Sharing out the kinetic energy in He₂H₃⁶⁺ as an uneven chain

Nuclei 1–5, of charges 1, 2, 2, 1, 1, are fixed on the z axis at 0, 0.6, 1.2, 1.8 and 2.7. An electron in ℝ³, at distances r₁, …, r₅ from them, has H = −½Δ − 1/r₁ − 2/r₂ − 2/r₃ − 1/r₄ − 1/r₅ in atomic units. How well do fragments of fewer than 5 nuclei bound its ground energy E from below?

Bounds are rounded outwards (lower ones down, upper ones up). Gaps, and the percentages of them closed, come from the printed bounds.

The point group is C∞v, and no two sites are equivalent. The distances are
site | to 1 | to 2 | to 3 | to 4 | to 5
1 | 0 | 0.6 | 1.2 | 1.8 | 2.7
2 | 0.6 | 0 | 0.6 | 1.2 | 2.1
3 | 1.2 | 0.6 | 0 | 0.6 | 1.5
4 | 1.8 | 1.2 | 0.6 | 0 | 0.9
5 | 2.7 | 2.1 | 1.5 | 0.9 | 0

If H is an average of Hamiltonians with charges on fewer sites, E is at least the average of their ground energies, since H's ground state is a trial state for each of these fragments. Single atoms do best with charge 7 each and the weights 1/7, 2/7, 2/7, 1/7 and 1/7, which gives E ≥ −24.5. For more sites, a search with linear programs picks weights, and charges in steps of 0.5. Beyond pairs it skips some sets of sites, favouring the most spread out. Pairs are certified in spheroidal coordinates, larger fragments by Birman–Schwinger.

With nearest-neighbour pairs:
−½Δ − 4/r₁ − 2.5/r₂ (sites 0.6 apart) ≥ −12.49, weight 1/4
−½Δ − 2.5/r₂ − 4/r₃ (sites 0.6 apart) ≥ −12.49, weight 1/4
−½Δ − 3/r₂ − 4/r₃ ≥ −13.57, weight 1/4
−½Δ − 4/r₄ − 4/r₅ (sites 0.9 apart) ≥ −13.37, weight 1/4
The charges add up: (1/4)(4) = 1 on {1}; (1/4)(2.5) + (1/4)(2.5) + (1/4)(3) = 2 on {2}; (1/4)(4) + (1/4)(4) = 2 on {3}; (1/4)(4) = 1 on {4}; (1/4)(4) = 1 on {5}. So E ≥ −(1/4)(12.49) − (1/4)(12.49) − (1/4)(13.57) − (1/4)(13.37) ≥ −12.98.

With all pairs:
−½Δ − 3.5/r₁ − 3.5/r₃ (sites 1.2 apart) ≥ −9.55, weight 2/7
−½Δ − 3/r₂ − 3/r₃ (sites 0.6 apart) ≥ −10.41, weight 1/6
−½Δ − 3.5/r₂ − 3.5/r₄ (sites 1.2 apart) ≥ −9.55, weight 2/21
−½Δ − 4/r₂ − 4/r₄ ≥ −11.79, weight 1/6
−½Δ − 3.5/r₂ − 3.5/r₅ (sites 2.1 apart) ≥ −7.85, weight 1/7
−½Δ − 3.5/r₃ − 3.5/r₅ (sites 1.5 apart) ≥ −8.72, weight 1/7
The charges add up: (2/7)(3.5) = 1 on {1}; (1/6)(3) + (2/21)(3.5) + (1/6)(4) + (1/7)(3.5) = 2 on {2}; (2/7)(3.5) + (1/6)(3) + (1/7)(3.5) = 2 on {3}; (2/21)(3.5) + (1/6)(4) = 1 on {4}; (1/7)(3.5) + (1/7)(3.5) = 1 on {5}. So E ≥ −(2/7)(9.55) − (1/6)(10.41) − (2/21)(9.55) − (1/6)(11.79) − (1/7)(7.85) − (1/7)(8.72) ≥ −9.71.

With triples:
−½Δ − 3.5/r₁ − 3/r₃ − 1.5/r₄ (sites 1.2, 1.8, 0.6 apart) ≥ −10.10, weight 2/7
−½Δ − 2.5/r₂ − 2/r₃ − 2/r₅ (sites 0.6, 2.1, 1.5 apart) ≥ −7.75, weight 3/7
−½Δ − 2.5/r₂ − 2/r₃ − 2.5/r₅ ≥ −8.04, weight 1/49
−½Δ − 3/r₂ − 2/r₃ − 2.5/r₅ ≥ −9.37, weight 1/49
−½Δ − 3/r₂ − 2.5/r₃ − 0.5/r₅ ≥ −9.42, weight 4/49
−½Δ − 3.5/r₂ − 3.5/r₄ (sites 1.2 apart) ≥ −9.55, weight 8/49
The charges add up: (2/7)(3.5) = 1 on {1}; (3/7)(2.5) + (1/49)(2.5) + (1/49)(3) + (4/49)(3) + (8/49)(3.5) = 2 on {2}; (2/7)(3) + (3/7)(2) + (1/49)(2) + (1/49)(2) + (4/49)(2.5) = 2 on {3}; (2/7)(1.5) + (8/49)(3.5) = 1 on {4}; (3/7)(2) + (1/49)(2.5) + (1/49)(2.5) + (4/49)(0.5) = 1 on {5}. So E ≥ −(2/7)(10.10) − (3/7)(7.75) − (1/49)(8.04) − (1/49)(9.37) − (4/49)(9.42) − (8/49)(9.55) ≥ −8.90.

With quadruples:
−½Δ − 2/r₁ − 1.5/r₂ − 2.5/r₃ − 1.5/r₅ (sites 0.6, 1.2, 2.7, 0.6, 2.1, 1.5 apart) ≥ −8.72, weight 6/19
−½Δ − 2/r₁ − 1.5/r₂ − 2.5/r₃ − 2/r₅ ≥ −9.00, weight 2/19
−½Δ − 3/r₁ − 2.5/r₃ − 1.5/r₄ − 0.5/r₅ (sites 1.2, 1.8, 2.7, 0.6, 1.5, 0.9 apart) ≥ −8.49, weight 1/19
−½Δ − 2.5/r₂ − 1.5/r₃ − 1.5/r₄ − 0.5/r₅ (sites 0.6, 1.2, 2.1, 0.6, 1.5, 0.9 apart) ≥ −7.55, weight 7/19
−½Δ − 2.5/r₂ − 2/r₃ − 2/r₄ − 1/r₅ ≥ −9.75, weight 1/19
−½Δ − 3/r₂ − 1.5/r₃ − 2.5/r₄ − 0.5/r₅ ≥ −10.07, weight 2/19
The charges add up: (6/19)(2) + (2/19)(2) + (1/19)(3) = 1 on {1}; (6/19)(1.5) + (2/19)(1.5) + (7/19)(2.5) + (1/19)(2.5) + (2/19)(3) = 2 on {2}; (6/19)(2.5) + (2/19)(2.5) + (1/19)(2.5) + (7/19)(1.5) + (1/19)(2) + (2/19)(1.5) = 2 on {3}; (1/19)(1.5) + (7/19)(1.5) + (1/19)(2) + (2/19)(2.5) = 1 on {4}; (6/19)(1.5) + (2/19)(2) + (1/19)(0.5) + (7/19)(0.5) + (1/19)(1) + (2/19)(0.5) = 1 on {5}. So E ≥ −(6/19)(8.72) − (2/19)(9.00) − (1/19)(8.49) − (7/19)(7.55) − (1/19)(9.75) − (2/19)(10.07) ≥ −8.51.

All 5 nuclei together, with 20 Sturmian shells each, give −8.3368 ≤ E ≤ −8.3322 in 2.5 s. Gaps are measured from −8.3322.
fragments | site sets tried | lower | gap/(−E) | previous gap closed | added time
atoms | 5 | −24.5 | 194% | – | –
nearest-neighbour pairs | 4 | −12.98 | 56% | 71% | 0.5 s
all pairs | 10 | −9.71 | 17% | 70% | 0.5 s
triples | 6 | −8.90 | 6.8% | 59% | 9.1 s
quadruples | 4 | −8.51 | 2.1% | 69% | 18 s

By weight, the chosen pairs are 1.27 apart, against 1.32 over all 10 pairs. Searching again without one pair takes −9.71 to −10.37 for {1,3}, −10.37 for {2,4}, −10.24 for {2,3}, −10.13 for {2,5} and −10.01 for {3,5}. The pair bound lets each fragment choose its own state, with these uncertified moments:
state | ⟨−½Δ⟩ | ⟨1/r⟩ at 1 | ⟨1/r⟩ at 2 | ⟨1/r⟩ at 3 | ⟨1/r⟩ at 4 | ⟨1/r⟩ at 5
{1,3}, charges 3.5, 3.5 | 5.35 | 2.13 | – | 2.13 | – | –
{2,3}, charges 3, 3 | 5.83 | – | 2.71 | 2.71 | – | –
{2,4}, charges 3.5, 3.5 | 5.35 | – | 2.13 | – | 2.13 | –
{2,4}, charges 4, 4 | 7.03 | – | 2.35 | – | 2.35 | –
{2,5}, charges 3.5, 3.5 | 5.88 | – | 1.96 | – | – | 1.96
{3,5}, charges 3.5, 3.5 | 5.45 | – | – | 2.02 | – | 2.02
all 5 | 3.6 | 1.14 | 2.19 | 2.31 | 1.24 | 0.585
On average they pay 5.80 of kinetic energy for 15.5 of attraction, where the real state pays 3.6 for 11.9.

The nuclei repel by at least 20.98, so the −12.98 from nearest-neighbour pairs, unlike the atoms' bound, puts this geometry above −2, the energy of He⁺ and 4 distant bare nuclei.